Weighted clusters for the spin-1/2 XXZ model on the pendant-spin prismatic pentagonal lattice, J = (1, 1, 1, 1, 1), Δ = 0.5

Spins 1/2 sit on the infinite prismatic pentagonal lattice with one extra site hanging from every site. Its 2D cell has six sites (A, B1, B2, C1, C2, D), and B2(−1,0) is B2 shifted by (−1,0) cells. Each cell's eight bonds form five symmetry classes:
class 1, J₁ = 1: B1–B2, B1–B2(−1,0) (making chains)
class 2, J₂ = 1: A–B1, A–B2(0,−1) (making three-site paths)
class 3, J₃ = 1: A–A(1,0) (making chains)
class 4, J₄ = 1: B1–C1, B2–C2 (to the pendant sites, making dimers)
class 5, J₅ = 1: A–D (to the pendant sites, making dimers)
H = Σ J (SˣᵢSˣⱼ + SʸᵢSʸⱼ + Δ SᶻᵢSᶻⱼ) counts each bond once, with Δ = 0.5 and ħ = 1. Bound the ground-state energy per site, e.

Bounds are rounded outwards (lower ones down, upper ones up). Unless stated otherwise, gaps and percentages come from the printed numbers.

Let t₁, t₂, t₃, t₄, t₅ be the means of ⟨SˣSˣ + SʸSʸ⟩ over each class and z₁, z₂, z₃, z₄, z₅ those of ⟨SᶻSᶻ⟩ over each class. Then e = (1/3)t₁ + (1/3)t₂ + (1/6)t₃ + (1/3)t₄ + (1/6)t₅ + (1/6)z₁ + (1/6)z₂ + (1/12)z₃ + (1/6)z₄ + (1/12)z₅. One bond splits by its total Sᶻ, with levels −0.625, 0.375, 0.125. Term by term, e ≥ −(4/3) × 0.625 > −0.8334.

Any state bounds e from above. These repeat a unit along the given cell vectors, perhaps with commuting or disjoint gates on top, so that interval arithmetic can evaluate them on the infinite lattice.
optimized unit | repeated by | e ≤
24 unentangled spins | (2,0) (1,−2) | −0.2845
24 spins with 32 commuting gates exp(−iθSᶻSᶻ), one a bond, in local axes | (2,0) (1,−2) | −0.3605
one 16-site and one 8-site cluster | (2,0) (1,−2) | −0.3657
one 12-site cluster joined by two 4-site gates | (2,0) (1,−1) | −0.3781

For Anderson's cluster bound, spread one cell's total couplings, 2 for t₁, 2 for t₂, 1 for t₃, 2 for t₄, 1 for t₅, 1 for z₁, 1 for z₂, 0.5 for z₃, 1 for z₄ and 0.5 for z₅, over the matching terms in a cluster, to make an operator W. Averaged over its symmetry copies, ⟨W⟩ = 6e in the ground state, so e ≥ λ/6 for its lowest eigenvalue λ. The weights can be tuned, and other terms added with weights that cancel over equivalent places, since neither changes that average. These are four of 28 clusters tried with tuned weights, each the best trade-off of bound and simplicity in its size range, except III, picked as a weaker contrast:
I, B1 with its four neighbours and five further sites: B1, C1, A, D, B2, B2(−1,0), B1(1,0), B1(−1,0), A(1,0), A(−1,0)
II, a pentagon with seven of its twelve neighbours: A, B1, B2, B1(1,0), A(1,0), C2, C1, C1(1,0), D, D(1,0), B2(1,0), B2(−1,0)
III, a class-3 bond with six of its eight neighbours and four further sites: A, A(1,0), D, D(1,0), B1, B1(1,0), B2(0,−1), B2(1,−1), B2, B1(1,−1), C2, C1(1,−1)
IV, B1 with its four neighbours and nine further sites: B1, C1, A, D, B2, B2(−1,0), B1(1,0), B1(−1,0), A(1,0), A(−1,0), A(0,1), A(−1,1), C2, C2(−1,0)

The table has certified lower bounds on e, with the number of free weights in brackets. The gap is from a row's best bound to the best trial state's energy, relative to that energy's magnitude, 0.3781.
cluster | sites | bonds by class | equal weights | tuned weights | added pair terms | gap | seconds
I | 10 | 4+3+2+1+1 | −0.5061 | −0.4284 (4) | −0.4114 (10) | 8.8% | 0.4
II | 12 | 4+2+1+3+2 | −0.4406 | −0.4221 (4) | −0.4146 (16) | 9.7% | 1
III | 12 | 4+4+1+2+2 | −0.4422 | none free | none free | 17% | 0.2
IV | 14 | 4+5+3+3+1 | −0.4759 | −0.4139 (10) | −0.4081 (40) | 7.9% | 12
On IV, tuned weights close 63% of the gap from −0.4759 and added pair terms 5.9%. The 10 sites of I beat the 12 of III by 0.0308.

Number the sites of II from 1 to 12. Each row's terms share its weight evenly.
for | terms | equal weight | mean in a ground state of that W | tuned weight
t₁ | 2–3, 3–4 | 1 | −0.067 | 1.42
t₁ | 2–12, 4–11 | 1 | −0.279 | 0.58
t₂ | 1–2, 4–5 | 2 | −0.267 | 2
t₃ | 1–5 | 1 | −0.278 | 1
t₄ | 2–7, 4–8 | 4/3 | −0.343 | 1.97
t₄ | 3–6 | 2/3 | −0.484 | 0.03
t₅ | 1–9, 5–10 | 1 | −0.313 | 1
z₁ | 2–3, 3–4 | 0.5 | −0.023 | 0.35
z₁ | 2–12, 4–11 | 0.5 | −0.080 | 0.65
z₂ | 1–2, 4–5 | 1 | −0.085 | 1
z₃ | 1–5 | 0.5 | −0.091 | 0.5
z₄ | 2–7, 4–8 | 2/3 | −0.123 | 0.64
z₄ | 3–6 | 1/3 | −0.238 | 0.36
z₅ | 1–9, 5–10 | 0.5 | −0.100 | 0.5
Equal weights let t₁ be −0.279 on 2–12 but −0.067 on the equivalent 2–3. Tuning gives these two terms the weights 0.29 and 0.71, and both means become −0.168 in a mixture of the tuned W's lowest states. For total Sᶻ = 0, 1, 2, 3, 4, W's lowest levels are −2.5325, −2.5324, −2.3922, −2.2340, −1.7207, and no other sector goes below the least of them. With these rounded weights, interval Cholesky factorization proves W ≥ −2.5325, so e ≥ −0.4221.

That optimum still tells apart operators that the lattice makes equivalent. Added terms equalize the sets (a), (b) and (c) in turn, each the best of up to four tried, using three of the twelve further free weights.
set | added terms | mean just before its turn | weight
(a) | SˣSˣ + SʸSʸ on 2–4 | 0.016 | −0.31
(a) | SˣSˣ + SʸSʸ on 3–11, 3–12 | 0.141 | 0.31
(b) | SˣSˣ + SʸSʸ on 1–3, 3–5 | 0.035 | −0.26
(b) | SˣSˣ + SʸSʸ on 1–12, 5–11 | 0.161 | 0.26
(c) | Sᶻ₂Sᶻ₄ | 0.0002 | −0.06
(c) | Sᶻ₃Sᶻ₁₁, Sᶻ₃Sᶻ₁₂ | 0.037 | 0.06
The 14 earlier weights are now 0.98, 1.02, 2, 1, 2, 0, 1, 0.57, 0.43, 1, 0.5, 1, 0, 0.5. With this rounding, W ≥ −2.4933, so e ≥ −0.4156, a gain of 0.0065. With unrounded weights, the three steps bring 40%, 56% and 4% of the gain. The table's −0.4146 comes from a separate certificate, with all 16 free weights tuned to seven decimals.

The best lower bound is the table's entry for IV with added pair terms, whose certificate isn't printed. So −0.4081 ≤ e ≤ −0.3781, which is 0.0936 to 0.1236 below the unentangled state's −0.2845.
uncertified mean | optimum of cluster IV | best trial state | difference × coefficient in e
t₁ | −0.1450 | −0.1289 | 0.0054
t₂ | −0.1874 | −0.1358 | 0.0172
t₃ | −0.2114 | −0.1115 | 0.0167
t₄ | −0.4032 | −0.4281 | −0.0083
t₅ | −0.3916 | −0.4023 | −0.0018
z₁ | −0.0418 | −0.0408 | 0.0002
z₂ | −0.0639 | −0.0403 | 0.0039
z₃ | −0.0331 | −0.0219 | 0.0009
z₄ | −0.1740 | −0.1935 | −0.0033
z₅ | −0.1550 | −0.1680 | −0.0011
The last column adds up to 0.0298, which differs from cluster IV's gap of 0.0300 owing to rounding.

Retuning cluster II, without added terms, at other values of Δ gives these bounds, beside some of its uncertified means:
Δ | e ≥ | z₁ | z₂ | z₃ | z₄ | z₅
−0.1 | −0.3532 | −0.03 | −0.04 | −0.06 | −0.14 | −0.11
0.1 | −0.3739 | −0.03 | −0.05 | −0.08 | −0.15 | −0.12
0.3 | −0.3969 | −0.04 | −0.06 | −0.09 | −0.16 | −0.13
0.7 | −0.4500 | −0.06 | −0.07 | −0.11 | −0.18 | −0.15
0.9 | −0.4805 | −0.07 | −0.08 | −0.12 | −0.19 | −0.16
1.3 | −0.5492 | −0.09 | −0.10 | −0.14 | −0.20 | −0.18
Used as a trial state at another Δ, the original ground state has energy e + ((1/3)z₁ + (1/3)z₂ + (1/6)z₃ + (1/3)z₄ + (1/6)z₅)(Δ − 0.5), which can't be below that row's bound. Since e ≤ −0.3781, Δ = 1.3 gives (1/3)z₁ + (1/3)z₂ + (1/6)z₃ + (1/3)z₄ + (1/6)z₅ ≥ (−0.5492 + 0.3781)/0.8 ≥ −0.214 and Δ = −0.1 gives (1/3)z₁ + (1/3)z₂ + (1/6)z₃ + (1/3)z₄ + (1/6)z₅ ≤ (−0.3532 + 0.3781)/(−0.6) ≤ −0.041.